Coupled CH₃ and CD₃ tops in 2,3-butanedione

In 2,3-butanedione (SMILES CC(=O)C(C)=O), with the dihedral O–C–C–O near 180°, top 1 is a CH₃ on C and top 2 a CD₃ on C. Let φᵢ be top i's angle from the potential's minimum, right-handed about the bond that points out to it. With pᵢ = −i∂/∂φᵢ, yᵢ = 1 − cos 3φᵢ and sᵢ = sin 3φᵢ, the model on the torus is, in cm⁻¹,

H = 5.36p₁² + 2.76p₂² − 0.3p₁p₂ + 165y₁ + 165y₂ + 3y₁y₂ − s₁s₂.

The potential was fitted to MP2/def2-TZVP energies of relaxed structures (rms error 3 cm⁻¹), and the kinetic terms come from the moments of inertia; the rounded numbers define H. Each pᵢ is conserved modulo 3. Let E(σ₁,σ₂) be the lowest level with pᵢ ≡ σᵢ, and bound E(0,0), E(1,0), E(0,1), E(1,1) and E(1,−1) well enough to order them. All claims are about this model, not about experiment.

Bounds, including derived ones and the separated tops' levels, are rounded outwards (lower ones down, upper ones up), unless marked ≈. The percentage comes from the printed numbers.

First separate the tops, using −0.3p₁p₂ ≥ −0.15(p₁² + p₂²), 3y₁y₂ ≥ 0 and −s₁s₂ ≥ −0.5(s₁² + s₂²). Then H ≥ h₁ + h₂, with h₁ = 5.21p₁² + 165y₁ − 0.5s₁² and h₂ = 2.61p₂² + 165y₂ − 0.5s₂². Plane waves with a bounded tail give their two lowest levels from below: h₁ has 58.947 and 170.352 for σ = 0, and 58.969 and 169.666 for σ = ±1; h₂ has 42.39 and 123.916 for σ = 0, and 42.39 and 123.904 for σ = ±1. The sum of the two tops' lowest levels bounds a sector's lowest level. The smaller sum with one top excited, β, bounds its next level.

sector | separable bound | β
(0,0) | 101.337 | 182.863
(1,0) | 101.359 | 182.885
(0,1) | 101.337 | 182.851
(1,1) | 101.359 | 182.873
(1,−1) | 101.359 | 182.873

Against the upper bound E(0,0) ≤ 103.604772 found below, this is 2.27 too low (2.2% of E(0,0), in 300 ms), whereas the product state closest to the last Ritz vector below gives E(0,0) ≤ 103.619, 0.014 higher. Switching on one coupling at a time (uncertified), −0.3p₁p₂ moves the level by −0.018 and leaves a slack of 1.9; 3y₁y₂ moves the level by 0.079 and leaves a slack of 0.081; −s₁s₂ moves the level by −0.00031 and leaves a slack of 0.25.

In waves with pᵢ = σᵢ + 3kᵢ, the diagonal is the kinetic energy plus 333, and the elements for a step in (p₁, p₂) are −84 for ±(3, 0), −84 for ±(0, 3), 1 for ±(3, 3) and 0.5 for ±(3, −3). Keep |kᵢ| ≤ M. The Ritz vector's mean and variance, evaluated exactly, go into Temple's inequality with β. In the table it first beats the separable bound at M = 3, where it is 103.6766 − 37.580/(182.863 − 103.6766) ≈ 103.202 for E(0,0). Differences between sectors are taken before the levels' bounds are rounded.

M | E(0,0) | E(1,0) − E(0,0) | E(0,1) − E(0,0) | E(1,1) − E(1,−1) | time
1 | [19, 131] | [−118, 114] | [−115, 113] | [−126, 126] | 7 ms
2 | [96.6, 105.6] | [−10, 10] | [−10, 10] | [−12, 12] | 20 ms
3 | [103.20, 103.68] | [−0.6, 0.6] | [−0.7, 0.6] | [−0.8, 0.8] | 30 ms
4 | [103.594, 103.607] | [0.012, 0.037] | [−0.021, 0.014] | [−0.024, 0.024] | 50 ms
5 | [103.60463, 103.60479] | [0.02489, 0.02520] | [0.00002, 0.00052] | [−0.00036, 0.00036] | 200 ms
6 | [103.604771, 103.604772] | [0.025042, 0.025045] | [0.0003474, 0.0003514] | [−3.0×10⁻⁶, 2.8×10⁻⁶] | 100 ms
7 | [103.604771, 103.604772] | [0.025043, 0.025044] | [0.00035018, 0.00035021] | [−1.40×10⁻⁷, −1.13×10⁻⁷] | 200 ms
8 | [103.604771, 103.604772] | [0.025043, 0.025044] | [0.00035019, 0.00035020] | [−1.2615×10⁻⁷, −1.2607×10⁻⁷] | 200 ms

The sign of E(1,0) − E(0,0) is fixed at M = 4, the sign of E(0,1) − E(0,0) is fixed at M = 5 and the sign of E(1,1) − E(1,−1) is fixed at M = 7. The last row's bounds also put E(1,0) − E(0,1) in [0.024693, 0.024694] and E(1,1) − E(1,0) in [0.00035013, 0.00035014], so the order in 2,3-butanedione is E(0,0) < E(0,1) < E(1,0) < E(1,1) < E(1,−1). The splitting E(1,0) − E(0,0) is 750.77 to 750.81 MHz. For independent tops the splittings would add; here the mean of E(1,±1) departs from that by an amount in [−4.13×10⁻¹⁰, −3.23×10⁻¹⁰]. Alone, and uncertified, −0.3p₁p₂ would make E(1,1) − E(1,−1) equal to −1.4×10⁻⁷, and −s₁s₂ to 3.4×10⁻¹⁴.

Gaps and ratios use the printed bounds unless stated. Intermediate decimals and uncertified values are each rounded from full precision. The conclusions use the row M = 8.